Twelve strictly correlated electrons in a harmonic dot

In the continuous plane, twelve electrons have the angle-averaged density ρ of oscillator orbitals of unit length. By radial nodes and angular momentum, the occupations are 2 in (0, 0), 4 in (0, 1), 2 in (1, 0) and 4 in (0, 2). Pairs at distance d repel with w = 1/d − 1/√(d² + 16). V is the least mean repulsion of any plan, a joint distribution of the 12 positions with density ρ.

Bounds on V are rounded outwards (lower ones down, upper ones up), and percentages come from the printed numbers unless stated otherwise.

A first bound uses only ∫r²ρ = 2·1 + 4·2 + 2·3 + 4·3 = 28. As Σ_{i<j} d² = 12Σ|r_i|² − |Σr_i|², the mean d² of the 66 pairs is at most (2/11)·28 ≈ 5.09, and since w is falling and convex in d², V is at least 66 times w at that d²: V ≥ 14.8.

Upper bounds. The mean number N(r) within r is 1, 2, … at r = 0.529, 0.777, 0.971, 1.13, 1.28, 1.41, 1.54, 1.67, 1.82, 2.00, 2.24. Cut ρ into 2400 thin annuli of equal weight, deal them into 200 equally likely configurations, optimize each one's angles and rotate it at random. Placing electrons at N(r) = t, 1 + t, 2 + t, … for 0 < t < 1 gives V ≤ 23.034, the zigzag t, 2 − t, 2 + t, 4 − t, 4 + t, … gives 22.951, and annealing the deal gives 22.925 (10 s).

Lower bounds. Suppose w ≥ g = u(r) + u(r′) + Σ_{l≤L} K_l(r, r′) cos lθ at all radii and mutual angles θ, where each kernel K_l is positive semidefinite. Summed over all pairs and self-pairs, its term is a sum of squared multipole moments, which average at least those of ρ (zero for l > 0). So V ≥ 11∫ρu + ½∬ρρK₀ − ½Σ∫ρK_l(r, r). A semidefinite program finds g in 20 radial splines, and interval arithmetic checks it everywhere, lowering it slightly where needed. Gaps to the best plan are relative to its repulsion:
L | unknowns | V ≥ | gap | time | g at r = r′ = 1.4
0 | 210 | 12.533 | 45% | 3 s | 0.152
1 | 420 | 18.735 | 18% | 6 s | 0.279 + 0.190 cos θ
2 | 630 | 21.278 | 7.2% | 6 s | 0.362 + 0.312 cos θ + 0.102 cos 2θ
3 | 840 | 22.335 | 2.6% | 8 s | 0.419 + 0.400 cos θ + 0.170 cos 2θ + 0.057 cos 3θ
4 | 1050 | 22.734 | 0.83% | 9 s | 0.457 + 0.459 cos θ + 0.218 cos 2θ + 0.093 cos 3θ + 0.030 cos 4θ
6 | 1470 | 22.888 | 0.16% | 13 s | 0.491 + 0.513 cos θ + 0.262 cos 2θ + 0.129 cos 3θ + 0.057 cos 4θ + 0.020 cos 5θ + 0.004 cos 6θ
8 | 1890 | no gain | 0.16% | 17 s | 0.491 + 0.513 cos θ + 0.263 cos 2θ + 0.129 cos 3θ + 0.057 cos 4θ + 0.021 cos 5θ + 0.004 cos 6θ
Terms of g under 0.0005 in size are left out.

So 22.888 ≤ V ≤ 22.925. What follows is uncertified. In the best plan, multipole fluctuations account for 6% of the unrounded gap (l = 0), 7% (l = 1), 14% (l = 2), 5% (l = 3), 6% (l = 4) and 3% (l = 5). The rest is any other l, w − g on the plan's pairs, and discretization.

The bound's derivative approximates the Kantorovich potential v = δV/δρ; a trap −v would balance the repulsion. The last three columns are averages over the best plan, for an electron at r and for the count within r:
r | N(r) | ρ | v − v(2.7) | outward force | distance to nearest neighbour | count's variance
0.23 | 0.21 | 1.2 | 4.42 | 0.49 | 1.0 | 0.16
0.4 | 0.60 | 1.1 | 4.31 | 0.91 | 1.0 | 0.24
0.73 | 1.79 | 0.96 | 3.93 | 1.5 | 0.98 | 0.29
0.97 | 3.00 | 0.94 | 3.53 | 1.9 | 1.0 | 0.20
1.2 | 4.46 | 0.93 | 3.06 | 2.3 | 1.0 | 0.50
1.3 | 5.18 | 0.91 | 2.83 | 2.4 | 1.0 | 1.42
1.5 | 6.70 | 0.81 | 2.35 | 2.5 | 1.1 | 0.27
1.6 | 7.46 | 0.74 | 2.10 | 2.4 | 1.1 | 0.39
1.8 | 8.87 | 0.57 | 1.62 | 2.3 | 1.2 | 1.05
2 | 10.02 | 0.40 | 1.17 | 2.1 | 1.2 | 0.26
2.4 | 11.40 | 0.14 | 0.432 | 1.6 | 1.4 | 0.34
2.7 | 11.81 | 0.047 | 0 | 1.3 | 1.6 | 0.16

How closely the rounded series for g follow w at r = r′ = 1.4 (rounded and not yet lowered, they can slightly exceed it):
θ | w | L = 1 | L = 2 | L = 4 | L = 8
15° | 2.487 | 0.463 | 0.752 | 1.170 | 1.339
30° | 1.134 | 0.444 | 0.683 | 0.949 | 1.016
45° | 0.692 | 0.413 | 0.583 | 0.686 | 0.691
60° | 0.478 | 0.374 | 0.467 | 0.470 | 0.473
75° | 0.357 | 0.328 | 0.354 | 0.336 | 0.354
90° | 0.281 | 0.279 | 0.260 | 0.269 | 0.281
105° | 0.232 | 0.230 | 0.193 | 0.230 | 0.230
120° | 0.199 | 0.184 | 0.155 | 0.197 | 0.197
150° | 0.163 | 0.114 | 0.143 | 0.153 | 0.164
180° | 0.152 | 0.089 | 0.152 | 0.153 | 0.152

Each program's dual is a relaxed pair distribution. In any plan 12 + 2⟨Σ_{i<j} cos lθ⟩ is a mean square, but these distributions need to keep it nonnegative only for l ≤ L:
l | L = 1 | L = 2 | L = 4 | L = 8 | plan
1 | 0.5 | 0.1 | 0.2 | 0.3 | 0.3
2 | −115 | 1.7 | 0.3 | 0.4 | 0.3
3 | 44 | −104 | 3 | 0.9 | 0.7
4 | 125 | 53 | 6 | 9 | 8
5 | −36 | 22 | −62 | 2.5 | 2.0
6 | −83 | 101 | 74 | 1.2 | 1.7

Some of the plan's configurations, as radii and angles from the outermost, with their repulsion before rounding:
2.3 at 0°, 2.3 at 107°, 1.9 at 292°, 1.9 at 173°, 1.8 at 233°, 1.2 at 76°, 1.2 at 29°, 1.1 at 332°, 1.1 at 133°, 0.91 at 269°, 0.90 at 198°, 0.16 at 51°: repulsion 22.5
2.5 at 0°, 2.4 at 114°, 1.9 at 292°, 1.9 at 180°, 1.7 at 236°, 1.3 at 80°, 1.3 at 32°, 1.2 at 337°, 1.1 at 136°, 0.82 at 276°, 0.79 at 198°, 0.28 at 53°: repulsion 22.5
2.6 at 0°, 1.9 at 77°, 1.8 at 296°, 1.8 at 152°, 1.8 at 201°, 1.5 at 246°, 1.3 at 34°, 1.2 at 341°, 1.2 at 113°, 0.74 at 184°, 0.68 at 279°, 0.37 at 58°: repulsion 23.0
2.6 at 0°, 2.1 at 171°, 1.8 at 263°, 1.7 at 85°, 1.6 at 309°, 1.5 at 219°, 1.4 at 41°, 1.4 at 127°, 1.0 at 352°, 0.81 at 177°, 0.61 at 271°, 0.44 at 75°: repulsion 23.2
2.7 at 0°, 2.0 at 178°, 1.7 at 267°, 1.7 at 89°, 1.5 at 313°, 1.5 at 44°, 1.4 at 224°, 1.4 at 133°, 1.1 at 358°, 0.76 at 179°, 0.56 at 279°, 0.50 at 76°: repulsion 23.1